Lehmann's bounds on three ¹Σ⁺ levels of NBe⁹⁺ at R = 0.3 bohr

Two electrons move in the continuum around fixed nuclei: N and Be are a distance R apart, where R = 0.3. In atomic units Ĥ = h₁ + h₂ + 1/r₁₂, with h = −∇²/2 − 7/r_N − 4/r_Be. Energies omit the nuclear repulsion, 28/0.3 ≈ 93.333. The point group is C∞v, of whose rotations about the z axis only multiples of 45° are used to sort the states. In the sector ¹Σ⁺ (totally symmetric), the levels are E₀ ≤ E₁ ≤ …, with each multiplet counted once. Enclose the lowest few together.

Energy bounds are rounded outwards (lower ones and ρ down, upper ones up), and certified gaps are rounded up. Heights above E₀ and their percentages come from the printed bounds.

The states of h below −3.1 are counted by the eigenvalues above 1 of its Birman–Schwinger kernel. Expanding that in 1300 Sturmians, with a bound on the rest, shows that eigenvalue number 31 is at most 0.913, so there are only 30: 10×σ + 6×π + 3×δ + φ. Gaussian orbitals |i⟩ approximate those, and 3×π + 3×σ + δ more allow for correlation. Bounds on their residuals prove h ≥ Σ eᵢ|i⟩⟨i| − 3.1(1 − P), where P projects on all 41. These are the main ones used below, with their radius about the centre of charge, their mean inverse distance from each kind of centre (which shows where they sit) and their e:

orbital | √⟨r²⟩ | ⟨1/r_N⟩ | ⟨1/r_Be⟩ | e
1σ | 0.240 | 6.90 | 4.00 | −38.578
2σ | 0.422 | 3.34 | 4.22 | −18.570
3σ | 0.746 | 2.08 | 1.64 | −11.829
4σ | 1.1 | 1.33 | 1.51 | −7.498
5σ | 0.98 | 1.31 | 1.33 | −6.968
6σ | 1.5 | 1.01 | 0.87 | −5.683
7σ | 2.1 | 0.73 | 0.79 | −4.080

Without repulsion a configuration has its bare energy, the sum of its e. A state with an electron outside P is only known to lie above −38.578 − 3.1 = −41.678, a ceiling on every bound from these orbitals. Bazley's projection restores part of the repulsion: by Cauchy–Schwarz, 1/r₁₂ is at least the operator that is (Q r₁₂ Q)⁻¹ on a set Q of configurations and 0 elsewhere, so that replacement lowers every level.

Alone in Q, a configuration is lifted by 1/⟨r₁₂⟩, which is less than its true ⟨1/r₁₂⟩, while the others stay at their bare energies. The lowest few are:

sector | configuration | bare | ⟨r₁₂⟩ | bare + 1/⟨r₁₂⟩ | ⟨1/r₁₂⟩
¹Σ⁺ | (1σ)² | −38.578 − 38.578 = −77.156 | 0.3005 | −73.83 | 4.46
¹Σ⁺ | 1σ 2σ | −38.578 − 18.570 = −57.148 | 0.4056 | −54.68 | 3.44
¹Σ⁺ | 1σ 3σ | −38.578 − 11.829 = −50.407 | 0.7107 | −49.00 | 1.96
¹Σ⁺ | 1σ 4σ | −38.578 − 7.498 = −46.076 | 1.059 | −45.13 | 1.31
¹Σ⁺ | 1σ 5σ | −38.578 − 6.968 = −45.546 | 0.9375 | −44.48 | 1.31
¹Σ⁺ | 1σ 6σ | −38.578 − 5.683 = −44.261 | 1.452 | −43.57 | 0.965
¹Σ⁺ | 1σ 7σ | −38.578 − 4.080 = −42.658 | 1.968 | −42.15 | 0.716

That projection supplies a ρ ≤ Eₙ. Take the lowest n Ritz functions ψ of K correlated Gaussians, with upper bounds λ and residuals r = (Ĥ − λ)ψ. If their matrix of (Ĥ − x)(Ĥ − ρ) has k negative eigenvalues, then at least k levels lie between x and ρ, so Eₙ₋ₖ > x. That is Lehmann's bound. Even with half its kinetic energy, h is certified to stay above −64. So with T the electrons' kinetic energy and any s > 0, Ĥ + c ≥ (T + s)/2 for c = 128 + s/2. Dividing the product by Ĥ + c gives a weighted bound, in which (ρ + c)μ takes the place of ‖r‖² when x is near λ, for a certified μ ≥ 2⟨r|(T + s)⁻¹|r⟩. For comparison, "one by one" estimates the gap from applying that to single functions from the top down, each taking as its ρ the better of the result for the level above and Bazley's bound on it.

¹Σ⁺ has 13·14/2 (σ⊗σ) + 9·10/2 (π⊗π) + 4·5/2 (δ⊗δ) + 1·2/2 (φ⊗φ) = 147 configurations. With Q made from the lowest orbitals:

orbitals | size of Q | E₀ ≥ | E₁ ≥ | E₂ ≥ | E₃ ≥
1 | 1 | −73.829 | −57.148 | −50.407 | −46.076
2 | 3 | −73.748 | −54.636 | −50.407 | −46.076
4 | 4 | −73.728 | −54.634 | −50.407 | −46.076
5 | 7 | −73.646 | −54.631 | −48.926 | −46.076
7 | 16 | −73.629 | −54.526 | −48.920 | −45.072
13 | 22 | −73.621 | −54.521 | −48.918 | −45.069
18 | 47 | −73.593 | −54.486 | −48.853 | −45.022
30 | 83 | −73.581 | −54.485 | −48.834 | −45.022
35 | 105 | −73.512 | −54.281 | −48.817 | −44.910
41 | 147 | −73.141 | −54.095 | −48.620 | −44.874

Take n = 3, ρ = −44.88, s = 50 and c = 153. In brackets is each Ritz value's gap to its weighted lower bound, with both rounded outwards:

K | λ₀ | λ₁ | λ₂ | seconds
12 | −72.412 (3.615) | −53.117 (12.848) | −48.195 (15.621) | 0.6
24 | −72.749 (0.636) | −53.714 (3.189) | −48.451 (4.407) | 1.4
48 | −72.808 (0.103) | −53.831 (0.463) | −48.520 (0.795) | 3.2
96 | −72.8182 (0.0084) | −53.847 (0.045) | −48.532 (0.085) | 8.4
192 | −72.81904 (0.00061) | −53.8484 (0.0036) | −48.5333 (0.0063) | 26
384 | −72.819093 (0.000074) | −53.84854 (0.00058) | −48.53339 (0.00092) | 99

At K = 384, the certified gaps compare with the estimates from the matrix's diagonal alone:

level | ‖r‖²/(ρ − λ) | unweighted gap | μ(ρ + c)/(ρ − λ) | weighted gap | one by one
E₀ | 12.1/27.939093 ≈ 0.43 | 0.44 | 1.89×10⁻⁵·108.12/27.939093 ≈ 7.3×10⁻⁵ | 0.000074 | 9.9×10⁻⁵
E₁ | 11.2/8.96854 ≈ 1.2 | 1.3 | 4.72×10⁻⁵·108.12/8.96854 ≈ 0.00057 | 0.00058 | 0.00093
E₂ | 13.2/3.65339 ≈ 3.6 | 3.7 | 3.08×10⁻⁵·108.12/3.65339 ≈ 0.00091 | 0.00092 | 0.00091

level | leading configurations (uncertified) | best enclosure | height above E₀
E₀ | (1σ)² over 99% | [−72.819167, −72.819093] | —
E₁ | 1σ 2σ 99% | [−53.84912, −53.84854] | [18.969973, 18.970627] (±0.0017%)
E₂ | 1σ 3σ 98% | [−48.53431, −48.53339] | [24.284783, 24.285777] (±0.0020%)